The order of the low levels of He₄⁶⁺ (trans chain, R = 1.25 bohr)

Two electrons move in the continuum around fixed nuclei: He(1), He(2), He(3) and He(4) form a chain with bonds R, bond angles of 120° and a dihedral angle of 180°, where R = 1.25. In atomic units Ĥ = h₁ + h₂ + 1/r₁₂, with h = −∇²/2 − 2/r_He(1) − 2/r_He(2) − 2/r_He(3) − 2/r_He(4). Energies omit the nuclear repulsion, 3·4/1.25 + 2·4/2.165 + 4/3.307 ≈ 14.505. The point group is C2h, with He(1) at (1.25, 1.08, 0), He(2) at (0.63, 0, 0), He(3) at (−0.63, 0, 0) and He(4) at (−1.25, −1.08, 0). Levels are numbered 1¹Ag, 2¹Ag, … in each sector. How much of their order can be proved?

Bounds are rounded outwards (lower ones down, upper ones up). Gaps come from the printed numbers.

The states of h below −1.95 are counted by the eigenvalues above 1 of its Birman–Schwinger kernel. Expanding that in 1540 Sturmians, with a bound on the rest, shows that eigenvalue number 18 is at most 0.977, so there are only 17: 6×ag + 6×bu + 3×au + 2×bg. Gaussian orbitals |i⟩ approximate those, and 4×ag + 3×bu + 2×bg + au more allow for correlation. Bounds on their residuals prove h ≥ Σ eᵢ|i⟩⟨i| − 1.95(1 − P), where P projects on all 27. These are the main ones used below, with their radius about the centre of charge, their mean inverse distance from each kind of centre (which shows where they sit) and their e:

orbital | √⟨r²⟩ | ⟨1/r_He(1)⟩ | ⟨1/r_He(2)⟩ | e
1ag | 0.944 | 0.69 | 1.46 | −6.530
1bu | 1.32 | 0.92 | 1.17 | −5.664
2ag | 1.69 | 1.21 | 0.77 | −4.723
2bu | 1.46 | 0.86 | 1.07 | −4.438
1au | 1.5 | 0.55 | 0.80 | −3.711
3bu | 1.7 | 0.71 | 0.80 | −3.320
3ag | 1.8 | 0.59 | 0.73 | −3.099

Without repulsion a configuration has its bare energy, the sum of its e. A state with an electron outside P is only known to lie above −6.530 − 1.95 = −8.480, a ceiling on every bound from these orbitals. Bazley's projection restores part of the repulsion: by Cauchy–Schwarz, 1/r₁₂ is at least the operator that is (Q r₁₂ Q)⁻¹ on a set Q of configurations and 0 elsewhere, so that replacement lowers every level. Here Q holds all 729 products, and the true Ĥ in the same space gives upper bounds (21 s). Each gap is relative to the level's distance below the one-electron ion at −6.528.

level | leading configuration (uncertified) | its bare energy | lower | upper | gap
1¹Ag | (1ag)² 94% | −6.530 − 6.530 = −13.060 | −12.117 | −12.067 | 0.90%
1³Bu | 1ag 1bu 98% | −6.530 − 5.664 = −12.194 | −11.594 | −11.582 | 0.24%
1¹Bu | 1ag 1bu 91% | −6.530 − 5.664 = −12.194 | −11.204 | −11.143 | 1.3%
1³Ag | 1ag 2ag 98% | −6.530 − 4.723 = −11.253 | −10.667 | −10.651 | 0.39%
2¹Ag | (1bu)² 47% | −5.664 − 5.664 = −11.328 | −10.654 | −10.607 | 1.2%
3¹Ag | 1ag 2ag 50% | −6.530 − 4.723 = −11.253 | −10.411 | −10.345 | 1.7%
2³Bu | 1ag 2bu 96% | −6.530 − 4.438 = −10.968 | −10.322 | −10.300 | 0.58%
2¹Bu | 1ag 2bu 77% | −6.530 − 4.438 = −10.968 | −10.155 | −10.085 | 2.0%
3³Bu | 1bu 2ag 95% | −5.664 − 4.723 = −10.387 | −9.851 | −9.831 | 0.61%
1³Au | 1ag 1au 98% | −6.530 − 3.711 = −10.241 | −9.607 | −9.582 | 0.82%
3¹Bu | 1bu 2ag 69% | −5.664 − 4.723 = −10.387 | −9.521 | −9.431 | 3.1%
1¹Au | 1ag 1au 96% | −6.530 − 3.711 = −10.241 | −9.512 | −9.456 | 1.9%
2³Ag | 1bu 2bu 98% | −5.664 − 4.438 = −10.102 | −9.498 | −9.476 | 0.75%
4¹Ag | 1bu 2bu 71% | −5.664 − 4.438 = −10.102 | −9.377 | −9.326 | 1.8%
4³Bu | 1ag 3bu 98% | −6.530 − 3.320 = −9.850 | −9.238 | −9.210 | 1.0%
4¹Bu | 1ag 3bu 82% | −6.530 − 3.320 = −9.850 | −9.121 | −9.031 | 3.6%
3³Ag | 1ag 3ag 98% | −6.530 − 3.099 = −9.629 | −9.051 | −9.021 | 1.2%

The same calculation puts every other level at −8.988 or above, so exactly 9·1 + 8·3 = 33 states lie lower, counting each level's spin and spatial degeneracy. The proved order is 1¹Ag < 1³Bu < 1¹Bu < {1³Ag, 2¹Ag} < 3¹Ag < 2³Bu < 2¹Bu < 3³Bu < 1³Au < {3¹Bu, 1¹Au, 2³Ag} < 4¹Ag < 4³Bu < {4¹Bu, 3³Ag}, with overlapping enclosures in braces. Repulsion puts 1³Au below 3¹Bu, although 1ag 1au starts 0.146 above 1bu 2ag.

Separate Temple–Lehmann bounds with correlated Gaussians narrow 1¹Ag to [−12.072600, −12.0725245], 1³Bu to [−11.5836262, −11.5835488], 1¹Bu to [−11.149919, −11.149736], 2¹Ag to [−10.61289, −10.61262] and 3¹Ag to [−10.35537, −10.35496]. That sharpens the order to 1¹Ag < 1³Bu < 1¹Bu < 1³Ag < 2¹Ag < 3¹Ag < 2³Bu < 2¹Bu < 3³Bu < 1³Au < {3¹Bu, 1¹Au, 2³Ag} < 4¹Ag < 4³Bu < {4¹Bu, 3³Ag}.

Where one configuration makes up at least half of both a triplet and a singlet of the same symmetry, the best of these enclosures test Hund's rule. The means are those of the pure configuration in each spin:

configuration | levels | ⟨r₁₂⟩ | ⟨1/r₁₂⟩ | singlet − triplet | lower level
1ag 1bu | 1³Bu, 1¹Bu | 1.82, 1.14 | 0.631, 1.19 | [0.4336298, 0.4338902] | triplet
1ag 2ag | 1³Ag, 3¹Ag | 1.83, 1.73 | 0.620, 0.839 | [0.29563, 0.31204] | triplet
1ag 2bu | 2³Bu, 2¹Bu | 1.70, 1.47 | 0.689, 0.993 | [0.145, 0.237] | triplet
1bu 2ag | 3³Bu, 3¹Bu | 2.30, 1.50 | 0.555, 0.994 | [0.310, 0.420] | triplet
1ag 1au | 1³Au, 1¹Au | 1.70, 1.51 | 0.683, 0.853 | [0.070, 0.151] | triplet
1bu 2bu | 2³Ag, 4¹Ag | 1.86, 1.70 | 0.630, 0.933 | [0.099, 0.172] | triplet
1ag 3bu | 4³Bu, 4¹Bu | 1.81, 1.73 | 0.659, 0.817 | [0.089, 0.207] | triplet